Exactly solvable pieces for the spin-1 Heisenberg model on the bond-decorated Union Jack lattice, J = (1, −1/4, 1)

Spins 1 sit on the infinite Union Jack lattice with an extra site on every bond. Its 2D cell has eight sites (A, B, C1, C2, D1 to D4), and C1(−1,0) is C1 shifted by (−1,0) cells. Each cell's twelve bonds form three symmetry classes:
class 1, J₁ = 1: A–C1, A–C1(−1,0), A–C2, A–C2(0,1) (making a connected net)
class 2, J₂ = −1/4: A–D1, A–D2, A–D3, A–D4(−1,−1) (making four-arm stars)
class 3, J₃ = 1: B–D1, B–D2(0,1), B–D3(1,0), B–D4 (making four-arm stars)
H = Σ J Sᵢ·Sⱼ counts each bond once, with ħ = 1. Bound the ground-state energy per site, e.

Decimal bounds are rounded outwards (lower ones down, upper ones up). Gaps and percentages come from the printed numbers.

Let cₖ be the mean of ⟨S·S⟩ over class k. The classes have 1/2, 1/2 and 1/2 bonds per site, so e = (1/2)c₁ − (1/8)c₂ + (1/2)c₃. An operator inequality on a small piece, averaged over its symmetry copies, constrains c₁, c₂ and c₃ in any state. Minimizing e under such constraints gives a lower bound. A piece's sites are numbered as listed, and a sum of spins shares its letter with its quantum number.

Single bonds allow −2 ≤ c₁, c₂, c₃ ≤ 1, so e ≥ −17/8, with the optimum c = (−2, 1, −2).

Stars.
(a) On the four-arm star {A, C1, C2, C1(−1,0), C2(0,1)}, K = S₂+S₃+S₄+S₅ and T = S₁+K give S₁·K = (1/2)T(T+1) − (1/2)K(K+1) − 1, with minimum −5 at (K, T) = (4, 3) (next −4 at (3, 2), then −3 at (2, 1)). Its four bonds of class 1 give 4c₁ ≥ −5, which the last optimum's −8 violates.
(b) The four-arm star {B, D1, D4, D2(0,1), D3(1,0)} has the levels of (a). Its four bonds of class 3 give 4c₃ ≥ −5, which the last optimum's −8 violates.
By c₂ ≤ 1, (a) and (b), e = (1/8)(−c₂) + (1/8)(4c₁) + (1/8)(4c₃) ≥ −1/8 − 5/8 − 5/8 = −11/8, now at c = (−5/4, 1, −5/4).

Trial states give upper bounds.
Put B, C1 and C2 down and A, D1, D2, D3 and D4 up in every cell. Then 4 of 4, 0 of 4 and 4 of 4 bonds are antiparallel, so c = (−1, 1, −1) and e ≤ −9/8 = −1.125.
On each antiparallel bond, with i up and j down, now apply exp(−2iθ SˣᵢSʸⱼ), and write s = sin θ, u = cos θ. These gates commute, and a partner of spin S shortens a site's mean spin by u^(2S). Summing 2S over a site's partners gives m = 8 (A, B), 4 (C1, C2) and 2 (D1, D2, D3, D4). With g = uᵐ⁻¹, a gated bond's ⟨S·S⟩ is multiplied by gᵢgⱼ + s(gᵢ + gⱼ), and any other's by u^(2S) for each partner that its ends don't share:
  c₁ = −u¹⁰ − su³ − su⁷
  c₂ = u¹⁰
  c₃ = −u⁸ − su − su⁷
At s = 0.18, c ≈ (−1.1799, 0.8482, −1.2140) and e ≤ −1.3029.
Or isolate the two-arm star {A, C1, C2} and the four-arm star {B, D1, D4, D2(0,1), D3(1,0)}, repeated in every cell. Rotation-averaged ground states make all other bonds vanish. On {A, C1, C2}, K = S₂+S₃ and T = S₁+K give S₁·K = (1/2)T(T+1) − (1/2)K(K+1) − 1, with minimum −3 at (K, T) = (2, 1). On {B, D1, D4, D2(0,1), D3(1,0)}, the levels are those of (a). So e ≤ (−3 − 5)/8 = −1.

Each row keeps the pieces above it, except in the last column. Gaps run from the exact fractions above to the −1.3029 of the gated state, relative to its magnitude.
pieces added | inequalities kept for these pieces (the strongest for each left side) | e ≥ | gap | e ≥ from these and single bonds
single bonds | 6 | −2.1250 | 63% | −2.1250
stars | 9 | −1.3750 | 5.5% | −1.3750
Of the inequalities kept in all rows together, seven aren't printed above, as no bound in the table needs them.

So −1.3750 ≤ e ≤ −1.3029. The gated state leaves slack 0.1518 in c₂ ≤ 1, 0.2804 in (a) and 0.1440 in (b). Multiplied by 1/8, 1/8 and 1/8, that is 26%, 49% and 25% of the gap of 0.0721. With e ≤ −1.3029, the inequalities above force −1.250 ≤ c₁ ≤ −1.105; c₂ ≥ 0.423; −1.250 ≤ c₃ ≤ −1.105. Separable pairs have c₁ ≥ −1 and c₃ ≥ −1, so there are entangled bonds in classes 1 and 3.